The order of the low levels of C₂¹⁰⁺ at R = 1.5 bohr

Two electrons move in the continuum around fixed nuclei: C(1) and C(2) are a distance R apart, where R = 1.5. In atomic units Ĥ = h₁ + h₂ + 1/r₁₂, with h = −∇²/2 − 6/r_C(1) − 6/r_C(2). Energies omit the nuclear repulsion, 36/1.5 = 24. The point group is D∞h, of whose rotations about the z axis only multiples of 45° are used to sort the states. Levels are numbered 1¹Σg⁺, 2¹Σg⁺, … in each sector. How much of their order can be proved?

Bounds are rounded outwards (lower ones down, upper ones up). Gaps come from the printed numbers.

The states of h below −4.7 are counted by the eigenvalues above 1 of its Birman–Schwinger kernel. Expanding that in 1300 Sturmians, with a bound on the rest, shows that eigenvalue number 18 is at most 0.954, so there are only 17: 4×σg + 3×σu + 3×πu + πg + δg. Gaussian orbitals |i⟩ approximate those, and πg + 2×σg + 2×σu + πu more allow for correlation. Bounds on their residuals prove h ≥ Σ eᵢ|i⟩⟨i| − 4.7(1 − P), where P projects on all 25. These are the main ones used below, with their radius about the centre of charge and their e:

orbital | √⟨r²⟩ | e
1σg | 0.793 | −22.044
1σu | 0.797 | −21.985
2σg | 0.697 | −10.301
1πu | 0.983 | −8.821
1πg | 1.1 | −7.729
3σg | 1.4 | −7.647
2σu | 1.4 | −7.423

Without repulsion a configuration has its bare energy, the sum of its e. A state with an electron outside P is only known to lie above −22.044 − 4.7 = −26.744, a ceiling on every bound from these orbitals. Bazley's projection restores part of the repulsion: by Cauchy–Schwarz, 1/r₁₂ is at least the operator that is (Q r₁₂ Q)⁻¹ on a set Q of configurations and 0 elsewhere, so that replacement lowers every level. Here Q holds all 625 products, and the true Ĥ in the same space gives upper bounds (8.9 s). Each gap is relative to the level's distance below the one-electron ion at −22.043.

level | leading configuration (uncertified) | its bare energy | lower | upper | gap
1¹Σg⁺ | (1σg)² 52% | −22.044 − 22.044 = −44.088 | −43.357 | −43.352 | 0.023%
1³Σu⁺ | 1σg 1σu over 99% | −22.044 − 21.985 = −44.029 | −43.355 | −43.351 | 0.019%
1¹Σu⁺ | 1σg 1σu 99% | −22.044 − 21.985 = −44.029 | −40.829 | −40.423 | 2.2%
2¹Σg⁺ | (1σu)² 51% | −21.985 − 21.985 = −43.970 | −40.827 | −40.421 | 2.2%
1³Σg⁺ | 1σg 2σg 99% | −22.044 − 10.301 = −32.345 | −31.230 | −31.206 | 0.26%
2³Σu⁺ | 1σu 2σg 99% | −21.985 − 10.301 = −32.286 | −31.166 | −31.141 | 0.27%
3¹Σg⁺ | 1σg 2σg 98% | −22.044 − 10.301 = −32.345 | −31.111 | −31.043 | 0.76%
2¹Σu⁺ | 1σu 2σg 97% | −21.985 − 10.301 = −32.286 | −31.066 | −31.002 | 0.71%
1³Πu | 1σg 1πu 92% | −22.044 − 8.821 = −30.865 | −29.960 | −29.941 | 0.24%
1¹Πu | 1σg 1πu 89% | −22.044 − 8.821 = −30.865 | −29.928 | −29.900 | 0.36%
1³Πg | 1σu 1πu 91% | −21.985 − 8.821 = −30.806 | −29.902 | −29.883 | 0.24%
1¹Πg | 1σu 1πu 87% | −21.985 − 8.821 = −30.806 | −29.890 | −29.866 | 0.31%
2³Σg⁺ | 1σg 3σg 67% | −22.044 − 7.647 = −29.691 | −29.063 | −29.051 | 0.17%
4¹Σg⁺ | 1σg 3σg 64% | −22.044 − 7.647 = −29.691 | −29.051 | −29.037 | 0.20%
3¹Σu⁺ | 1σu 3σg 58% | −21.985 − 7.647 = −29.632 | −29.043 | −29.032 | 0.16%
3³Σu⁺ | 1σu 3σg 60% | −21.985 − 7.647 = −29.632 | −29.036 | −29.025 | 0.16%
2³Πg | 1σg 1πg 90% | −22.044 − 7.729 = −29.773 | −28.695 | −28.638 | 0.86%
2³Πu | 1σu 1πg 91% | −21.985 − 7.729 = −29.714 | −28.646 | −28.591 | 0.84%
2¹Πg | 1σg 1πg 86% | −22.044 − 7.729 = −29.773 | −28.600 | −28.493 | 1.7%
2¹Πu | 1σu 1πg 87% | −21.985 − 7.729 = −29.714 | −28.552 | −28.446 | 1.7%
4³Σu⁺ | 1σg 2σu 59% | −22.044 − 7.423 = −29.467 | −28.344 | −28.289 | 0.88%
3³Σg⁺ | 1σu 2σu 66% | −21.985 − 7.423 = −29.408 | −28.325 | −28.271 | 0.87%

The same calculation puts every other level at −28.208 or above, so exactly 7·1 + 4·2 + 7·3 + 4·6 = 60 states lie lower, counting each level's spin and spatial degeneracy. The proved order is {1¹Σg⁺, 1³Σu⁺} < {1¹Σu⁺, 2¹Σg⁺} < 1³Σg⁺ < 2³Σu⁺ < {3¹Σg⁺, 2¹Σu⁺} < 1³Πu < {1¹Πu, 1³Πg, 1¹Πg} < {2³Σg⁺, 4¹Σg⁺, 3¹Σu⁺, 3³Σu⁺} < {2³Πg, 2³Πu, 2¹Πg, 2¹Πu} < {4³Σu⁺, 3³Σg⁺}, with chains of overlapping enclosures in braces. Within braces, 1¹Πu lies below 1¹Πg; 2³Σg⁺ lies below 3¹Σu⁺ and 3³Σu⁺; 4¹Σg⁺ lies below 3³Σu⁺; 2³Πg lies below 2¹Πg and 2¹Πu; 2³Πu lies below 2¹Πu. Repulsion puts 3³Σu⁺ below 2¹Πg, although 1σu 3σg starts 0.141 above 1σg 1πg.

Separate Temple–Lehmann bounds with correlated Gaussians narrow 1¹Σg⁺ to [−43.3531260, −43.3530851], 1³Σu⁺ to [−43.3516139, −43.3515804] and 1¹Σu⁺ to [−40.4413471, −40.4413271]. That sharpens the order to 1¹Σg⁺ < 1³Σu⁺ < {2¹Σg⁺, 1¹Σu⁺} < 1³Σg⁺ < 2³Σu⁺ < {3¹Σg⁺, 2¹Σu⁺} < 1³Πu < {1¹Πu, 1³Πg, 1¹Πg} < {2³Σg⁺, 4¹Σg⁺, 3¹Σu⁺, 3³Σu⁺} < {2³Πg, 2³Πu, 2¹Πg, 2¹Πu} < {4³Σu⁺, 3³Σg⁺}. Within braces, 1¹Πu lies below 1¹Πg; 2³Σg⁺ lies below 3¹Σu⁺ and 3³Σu⁺; 4¹Σg⁺ lies below 3³Σu⁺; 2³Πg lies below 2¹Πg and 2¹Πu; 2³Πu lies below 2¹Πu.

Where one configuration makes up at least half of both a triplet and a singlet of the same symmetry, the best of these enclosures test Hund's rule. The means are those of the pure configuration in each spin:

configuration | levels | ⟨r₁₂⟩ | ⟨1/r₁₂⟩ | singlet − triplet | lower level
1σg 1σu | 1³Σu⁺, 1¹Σu⁺ | 1.52, 0.365 | 0.676, 3.74 | [2.9102333, 2.9102868] | triplet
1σg 2σg | 1³Σg⁺, 3¹Σg⁺ | 0.993, 0.970 | 1.18, 1.37 | [0.095, 0.187] | triplet
1σu 2σg | 2³Σu⁺, 2¹Σu⁺ | 1.00, 0.968 | 1.18, 1.36 | [0.075, 0.164] | triplet
1σg 1πu | 1³Πu, 1¹Πu | 1.18, 1.15 | 1.04, 1.15 | [0.013, 0.060] | triplet
1σu 1πu | 1³Πg, 1¹Πg | 1.18, 1.16 | 1.05, 1.14 | [−0.007, 0.036] | undecided
1σg 3σg | 2³Σg⁺, 4¹Σg⁺ | 1.45, 1.44 | 0.902, 1.03 | [0.000, 0.026] | undecided
1σu 3σg | 3³Σu⁺, 3¹Σu⁺ | 1.45, 1.44 | 0.909, 1.03 | [−0.018, 0.004] | undecided
1σg 1πg | 2³Πg, 2¹Πg | 1.24, 1.23 | 1.06, 1.20 | [0.038, 0.202] | triplet
1σu 1πg | 2³Πu, 2¹Πu | 1.26, 1.22 | 1.06, 1.20 | [0.039, 0.200] | triplet